Electron capture from He⁺ (n = 2) into Na¹⁰⁺ (n = 8)

An electron in ℝ³ has H = −½Δ − 11/r_A − 2/r_B in atomic units, with A and B fixed R apart. In ξ = (r_A+r_B)/R and η = (r_B−r_A)/R, the level 9lσ of NaHe¹²⁺ has axial angular momentum m = 0, no node in ξ and 8 nodes in η, and 10mσ has one more in η (the names are those of the united atom). How close do their energies E come for 15 ≤ R ≤ 25?

Bounds are rounded outwards (lower ones down, upper ones up). Percentages and the tables' bounds on the gap come from the printed numbers.

A's n = 8 parabolic state with n₁ = 0, n₂ = 7 has E ≈ −121/128 − 2/R − 168/(11R²) − 1344/(11R³), and B's n = 2 state with n₂ = 1 has E ≈ −1/2 − 11/R − 33/(2R²) − 33/(2R³). To order 1/R these uncertified curves meet at 9/(57/128) = 20.2, and with all their terms at 19.7. Their combinations have 7 + 1 = 8 or 9 nodes in η.

With E = −2p²/R², 2r_Ar_B(H−E) is the sum of X = −∂(ξ²−1)∂ + p²(ξ²−1) − 13Rξ on ξ > 1 and Y = −∂(1−η²)∂ + p²(1−η²) − 9Rη on |η| < 1. Both levels use X's lowest eigenvalue α, with Y's ninth or tenth β. Those never coincide, so 9lσ and 10mσ can't cross. As α + β grows with p and vanishes at a level, the level is above a trial energy exactly when α + β > 0 there. On Laguerre and Legendre series, X and Y are diagonal plus a sum of squares. Dropping the squares beyond a cut gives exact floors under α and β, and zeroing the coefficients beyond it gives ceilings.
At R = 19.6 and p = 14.65, 9lσ has α ≤ −234.5 and β ≤ 233.7, so α + β ≤ −0.8, and 10mσ has α ≥ −234.6 and β ≥ 235.3, so α + β ≥ 0.7. In Y, 214.6(1−η²) − 176.4η crests at η = −0.41 with the value 250.8, 17.2 above 9lσ's β ≈ 233.6, so the electron has to tunnel from B to A.

At 19.6, cuts at N Laguerre and L Legendre terms give:
N | L | 9lσ | 10mσ | apart by at least | time
2 | 15 | [−3.59, −1.10] | [−2.57, −0.95] | overlap | 20 ms
2 | 17 | [−2.54, −1.11] | [−1.78, −1.02] | overlap | 20 ms
2 | 19 | [−1.44, −1.11] | [−1.18, −1.07] | overlap | 20 ms
3 | 21 | [−1.154, −1.119] | [−1.114, −1.102] | 0.005 | 20 ms
3 | 24 | [−1.1251, −1.1237] | [−1.1101, −1.1091] | 0.0136 | 20 ms
4 | 27 | [−1.1240, −1.1239] | [−1.1093, −1.1092] | 0.0146 | 20 ms

From 15 to 25 the two trade places. The last column has each one's probability (uncertified) of being on B's side of the crest in Y's potential.
R | 9lσ | 10mσ | gap ≤ | on B
15 | [−1.34, −1.33] | [−1.20, −1.19] | 0.15 | 0.78, 0.23
18 | [−1.182, −1.181] | [−1.141, −1.140] | 0.042 | 0.78, 0.21
19 | [−1.143, −1.142] | [−1.123, −1.122] | 0.021 | 0.63, 0.35
19.6 | [−1.12399, −1.12398] | [−1.10926, −1.10925] | 0.0148 | 0.31, 0.67
20.3 | [−1.110, −1.109] | [−1.090, −1.089] | 0.021 | 0.05, 0.93
22 | [−1.089, −1.088] | [−1.041, −1.040] | 0.049 | <0.01, 0.99
25 | [−1.063, −1.062] | [−0.970, −0.969] | 0.094 | <0.01, >0.99

A table says nothing between its rows, but the product RE falls as R grows, by the virial theorem. So on a stretch [x, y] the gap is at least (y × 10mσ's floor at y − x × 9lσ's ceiling at x)/y. For instance,
on [23.2, 25], (23.2×1.076 − 25×0.97)/25 ≥ 0.0285;
on [22, 23.2], (22×1.088 − 23.2×1.01)/23.2 ≥ 0.0217;
on [21.22, 22], (21.22×1.096 − 22×1.041)/22 ≥ 0.0161;
on [19.61, 19.72], (19.61×1.1237 − 19.72×1.1062)/19.72 ≥ 0.0112;
on [19.5, 19.61], (19.5×1.1266 − 19.61×1.1091)/19.61 ≥ 0.0111;
on [19.37, 19.5], (19.37×1.1303 − 19.5×1.1117)/19.5 ≥ 0.0110;
on [15.4, 17.17], (15.4×1.311 − 17.17×1.156)/17.17 ≥ 0.0198;
on [15, 15.4], (15×1.33 − 15.4×1.19)/15.4 ≥ 0.105.
19 stretches prove a gap of at least 0.0100, 34 stretches (0.9 s) prove 0.0135, and 73 stretches (2.0 s) prove 0.0145. So the least gap is in [0.0145, 0.0148], which fixes it to 2.1%; its top end is 3.0% of He⁺'s n = 2 binding energy.

The slopes of the two series differ by 9/R² + 2.45/R³ − 317/R⁴ = 0.0216 at R = 19.6. With that, Landau–Zener theory (no bound) gives even odds of capture in one passage at the radial speed π(0.0148)²/(2 ln 2 × 0.0216) = 0.023.